7 + 6 unequal charges on the sphere S³ with the Coulomb repulsion 1/r

13 classical particles lie on the unit sphere in ℝ⁴: 7 of kind A with charge q = 1 and 6 of kind B with charge q = 2. A pair at chord distance r has the energy qq′ times 1/r. Enclose the lowest total energy E₀.

Bounds are rounded outwards (lower ones down, upper ones up). Unless stated otherwise, gaps come from the printed bounds, and shares of the gap are rounded so that they add up.

With t = x·y = 1 − r²/2, two unit charges have f(t) = 1/(2 − 2t)^(1/2). The zonal polynomials of S³ are P₁ = t, P₂ = (4t² − 1)/3, P₃ = 2t³ − t, P₄ = (16t⁴ − 12t² + 1)/5, … By the addition theorem, Σ_ij z_i z_j P_k(t_ij) ≥ 0 for any weights z.

First take z = q. Then any h = Σ c_k P_k ≤ f with c₁, c₂, … ≥ 0 gives E₀ ≥ [361c₀ − 31h(1)]/2, as Σq = 19 and Σq² = 31. That is the Delsarte–Yudin problem for M = 361/31 ≈ 11.645 equal particles. If their low multipoles vanished, a particle's partners would have Σ t^j = M⟨t^j⟩ − 1, with the uniform average ⟨t^j⟩, that is −1, 1.9113, −1, 0.4556, … The best h of degree m touches f at the nodes t of their Gauss or Radau rule, with weights w, and proves 15.5 Σ w f. The table uses the unrounded t and w.
m | t (w) | f(t) | lower bound
1 | −0.094 (10.65) | 0.6761 | 111.55
2 | −1 (1.83), 0.094 (8.81) | 0.5000, 0.7431 | 115.70
3 | −0.659 (3.71), 0.208 (6.94) | 0.5489, 0.7945 | 116.992

A single h touches f at the same t for all pairs, whatever their charges. Instead give pairs of the kinds a and b their own h_ab = c_ab + Σ G_k[a, b] P_k ≤ f. If the matrices G_k are positive semidefinite, each multipole term T_k = ½ Σ_ij q_i q_j G_k[a_i, a_j] P_k(t_ij) is nonnegative, and E is a constant plus Σ_pairs qq′(f − h_ab) + Σ T_k. A certificate of degree 3, checked in interval arithmetic, is
h_AA = 0.78648 + 0.4801 P₁ + 0.2748 P₂ + 0.1203 P₃
h_AB = 0.77824 + 0.4408 P₁ + 0.2228 P₂ + 0.0743 P₃
h_BB = 0.76714 + 0.4048 P₁ + 0.1807 P₂ + 0.046 P₃
The G_k pass an exact positivity test, with determinants 4.0×10⁻⁵, 1.7×10⁻⁵, 1.3×10⁻⁵. The constant is qq′c_ab for each pair, less ½q² Σ_k G_k[a, a] for each particle:
E₀ ≥ 21 × 0.78648 + 84 × 0.77824 + 60 × 0.76714 − 3.5 × 0.8752 − 12 × 0.6315 = 117.27544.

Semidefinite programs give the best certificates. The middle columns are the dual optimum's nearest shell with at least 0.05 partners, as t (partners), and are uncertified.
degree | A around A | A around B | B around B | lower bound | seconds
1 | −0.021 (6) | −0.079 (7) | −0.14 (5) | 111.61 | 0.05
2 | 0.212 (5.5) | 0.118 (5.32) | 0.014 (4.5) | 115.82 | 0.07
3 | 0.412 (2.87) | 0.245 (4.8) | 0.067 (3.52) | 117.278 | 0.09
4 | 0.399 (3.49) | 0.247 (4.3) | 0.075 (3.82) | 117.282 | 0.1
7 | 0.399 (3.49) | 0.247 (4.3) | 0.075 (3.82) | 117.282 | 0.2
14 | 0.399 (3.48) | 0.247 (4.3) | 0.075 (3.82) | 117.282 | 0.4

The best of 800 numerical descents has its nearest pairs in these ranges (up to four in a row).
pairs | t (partners) | energy of all such pairs
A around A | 0.44 to 0.4 (3.43), −0.16 (0.86), −0.65 (1.71) | 16.4108
A around B | 0.31 to 0.27 (3), 0.09 (1), −0.43 (1), −0.66 (2) | 59.5314
B around B | 0.07 (4), −0.86 (1) | 41.4452
So 117.282 ≤ E₀ ≤ 117.388. Relative to the correlation energy (the 22.67 saved over random positions), the gap is 1.7% with a single h of degree 3, and with matrices 25% at degree 1, 6.9% at 2, 0.49% at 3, 0.47% at 4, 0.47% at 7 and 0.47% at 14.

From unrounded values, the last gap comes from f − h on AB pairs (56%), f − h on AA pairs (25%), T₄ (13%), f − h on BB pairs (2%) and other terms, each no larger (4% in all). In the degree-14 certificate, the top eigenvectors of G₁, G₂, …, times the charges, weight a B 1.83, 1.6, 1.19, 0.24 times as much as an A, against the charge ratio 2.